Anisotropic chiral Rabi model: bounds on ⟨σz⟩

A doublet (σz = ±1, σ₊ = σ₋† = |↑⟩⟨↓|) couples to untruncated oscillators a and b. In units of a's quantum,
H = a†a + b†b + 1.5(aσ₊ + a†σ₋) + 0.6(b†σ₊ + bσ₋).
Enclose ⟨σz⟩ in the lowest of the states that H connects to |0,1,↓⟩ (no quanta in a, one in b).

Bounds are rounded outwards (lower ones down, upper ones up), and pivots are rounded down. Widths come from the printed numbers.

aσ₊ annihilates |0,1,↓⟩, and b†σ₊ and a†σ₋ alternately generate |0,1,↓⟩, |0,2,↑⟩, |1,2,↓⟩, |1,3,↑⟩, |2,3,↓⟩, …. In this chain d(n) = ⟨n|H|n⟩ and β(n) = ⟨n−1|H|n⟩², counting sites from 0.
|j,j+1,↓⟩: d(2j) = j + (j+1) = 2j + 1, β(2j) = 2.25j.
|j,j+2,↑⟩: d(2j+1) = j + (j+2) = 2j + 2, β(2j+1) = 0.36(j+2).
Thus d = 1, 2, 3, 4, 5, 6, 7, 8, … and β = 0, 0.72, 2.25, 1.08, 4.5, 1.44, 6.75, 1.8, ….

The lowest state is a trial state for H + εσz, whose lowest level therefore obeys E(ε) ≤ E(0) + ε⟨σz⟩. So E(0) is needed from above, and E(±ε) from below. The state ψ = (100, −96, 59, −22, 10, −3, 1) has Σψ² = 23291 and Σdψ² = 10000 + 18432 + 10443 + 1936 + 500 + 54 + 7 = 41372, and the links subtract 2(9600√0.72 + 5664√2.25 + 1298√1.08 + 220√4.5 + 30√1.44 + 3√6.75) ≥ 37002.5, so ⟨H⟩ ≤ (41372 − 37002.5)/23291 ≤ 0.1877. Its own value of σz, (−10000 + 9216 − 3481 + 484 − 100 + 9 − 1)/23291 ≈ −0.166, is no bound.

For ε = 0.05, d(2j) = 2j + 0.95 and d(2j+1) = 2j + 2.05. For any weight q > 0, a link can lower the energy by at most qψ(n)² + (β/q)ψ(n−1)², by a completed square. So H ≥ diag R, with R(n) = d(n) − q(n) − β(n+1)/q(n+1) and q(0) = 0. The weights q(2j) = 1.5j and q(2j+1) = 0.75(j+2) give
R(2j) = 2j + 0.95 − 1.5j − 0.48 = 0.5j + 0.47,
R(2j+1) = 2j + 2.05 − 0.75(j+2) − 1.5 = 1.25j − 0.95.
Beyond site 6, R(n) ≥ R(8) = 2.47 ≥ x = 0.1779, so there the pivots of H − x, eliminated inwards by p(n) = d(n) − x − β(n+1)/p(n+1), are at least q(n). From q(7) = 3.75, rounding down:
p(6): 6.7721 − 1.8/3.75 → 6.2921
p(5): 5.8721 − 6.75/6.2921 → 4.7993
p(4): 4.7721 − 1.44/4.7993 → 4.472
p(3): 3.8721 − 4.5/4.472 → 2.8658
p(2): 2.7721 − 1.08/2.8658 → 2.3952
p(1): 1.8721 − 2.25/2.3952 → 0.9327
p(0): 0.7721 − 0.72/0.9327 → 0.0001
All are positive, so E(0.05) ≥ 0.1779.

For ε = −0.05, d(2j) = 2j + 1.05 and d(2j+1) = 2j + 1.95. The same q gives R(2j) = 0.5j + 0.57 and R(2j+1) = 1.25j − 1.05. Beyond site 6, R(n) ≥ R(8) = 2.57 ≥ x = 0.1948, and from q(7) = 3.75:
p(6): 6.8552 − 1.8/3.75 → 6.3752
p(5): 5.7552 − 6.75/6.3752 → 4.6964
p(4): 4.8552 − 1.44/4.6964 → 4.5485
p(3): 3.7552 − 4.5/4.5485 → 2.7658
p(2): 2.8552 − 1.08/2.7658 → 2.4647
p(1): 1.7552 − 2.25/2.4647 → 0.8423
p(0): 0.8552 − 0.72/0.8423 → 0.0003
So E(−0.05) ≥ 0.1948.

Hence ⟨σz⟩ ≥ (0.1779 − 0.1877)/0.05 = −0.196 and ⟨σz⟩ ≤ (0.1877 − 0.1948)/0.05 = −0.142. With more digits in the energies:
last site kept | ε | lower | upper | width/range of σz
3 | ±0.1 | −0.47 | 0.17 | 0.32
3 | ±0.01 | −2.92 | 2.62 | 2.8
3 | ±0.001 | −27.8 | 27.5 | 28
6 | ±0.1 | −0.211 | −0.129 | 0.041
6 | ±0.01 | −0.177 | −0.163 | 0.0070
6 | ±0.001 | −0.192 | −0.148 | 0.022
10 | ±0.1 | −0.211 | −0.129 | 0.041
10 | ±0.01 | −0.1740 | −0.1658 | 0.0041
10 | ±0.001 | −0.17031 | −0.16949 | 4.1e-4

The curvature −E″(0) ≈ 0.80 adds about 0.80|ε| to the width at small ε, while errors in the energies are divided by |ε|. From the row with last site 10 and ε = ±0.001, −0.17031 ≤ ⟨σz⟩ ≤ −0.16949.